A Delsarte–Yudin test of an eigenspace embedding of the block graph of a Steiner system S(2, 4, 52) as a ground state of 1/(r² + 1)² on S⁵⁰

N = 221 classical particles lie on the unit sphere in ℝ⁵¹, and r is the chord between two. The energy E sums 1/(r² + 1)² over all 24310 pairs, and E₀ is its minimum. The candidate is the vertices of the block graph of a Steiner system S(2, 4, 52), which is distance-regular with intersection array {64, 39; 1, 16}, projected on the eigenspace 12 of its adjacency matrix and normalized.

Bounds are rounded outwards (lower ones down, upper ones up). Unlike other decimals, differences from a bound (also as percentages) use its printed value.

A vertex has 64, 156 others at graph distances 1, 2. The eigenvalue equation for the inner products t_i at distance i reads 64t₁ = 12, 1 + 24t₁ + 39t₂ = 12t₁, so they are 3/16, −1/12. Their squares sum to 13/3 over all vertices, which confirms the dimension 221/(13/3) = 51.

With t = x·y = 1 − r²/2, a pair has f(t) = 1/(3 − 2t)². The zonal polynomials of S⁵⁰ are P₁ = t, P₂ = (51t² − 1)/50, P₃ = (53t³ − 3t)/50, P₄ = (2915t⁴ − 318t² + 3)/2600, … Decimals are calculated from unrounded values, and then rounded.
t | partners n | f | P₂ | P₃ | P₄
−1/12 | 156 | 36/361 | −31/2400 | 379/86400 | 1487/4147200
3/16 | 64 | 64/441 | 203/12800 | −873/204800 | −0.0017603
So E/N = ½ Σ n f = 1977656/159201. The candidate's structure factors S_k = 1 + Σ n P_k are S₁ = 0, S₂ = 0, S₃ = 40651/28800, S₄ = 208637/221184, so it's a 2-design. Any configuration's S_k are sums of squares, and for h = Σ c_k P_k,
2E/N = 221c₀ − h(1) + Σ n (f − h) + Σ_(k≥1) c_k S_k.
A bound needs h ≤ f and c₁, c₂, … ≥ 0.

Interpolating f at its own −1/12, −1/12, 3/16, 3/16 gives Newton coefficients 36/361, 864/6859, 51712/336091, 0.161335, and h = 0.1140296 + 0.1568206 P₁ + 0.1475509 P₂ + 0.1522028 P₃. It proves E₀/N ≥ 12.3149, and misses the candidate by (c₃S₃)/2 ≈ 0.107.

In an ideal 3-design, the 220 partners would have Σt = −1, Σt² = 10/3, Σt³ = −1. Gauss quadrature puts them at the roots of 507t² + 150t − 7, that is at −0.3368, 0.041, with weights 26.51, 193.49. Let h touch f nearby. The divided differences of f at −1/3, −1/3, 0, 0 are
order 0: 9/121, 9/121, 1/9, 1/9
order 1: 108/1331, 40/363, 4/27
order 2: 116/1331, 124/1089
order 3: 320/3993
Newton's products expand as
t + 1/3 = 1/3 + P₁
(t + 1/3)² = 20/153 + (2/3) P₁ + (50/51) P₂
(t + 1/3)²t = 2/153 + (80/477) P₁ + (100/153) P₂ + (50/53) P₃
So h = 69565/610929 + 0.1526844 P₁ + (84200/610929) P₂ + (16000/211629) P₃. The slack f − h = (4/3993)(t + 1/3)²t²(153 − 80t)/(3/2 − t)² is nonnegative on [−1, 1). Hence E₀/N ≥ (221c₀ − h(1))/2 = (221 × 69565/610929 − 17249/35937)/2, and
12.3423 ≤ E₀/N ≤ 12.4224.

These bounds differ by 0.0801, which is 60% of the 0.134 saved over random positions. Of the slack, 2.7% comes from t = −1/12, 30.6% from t = 3/16 and 66.7% from S₃.

Lower degrees give 12.14 (degree 1, contacts at −0.005) and 12.27 (degree 2, contacts at −1, 0.011).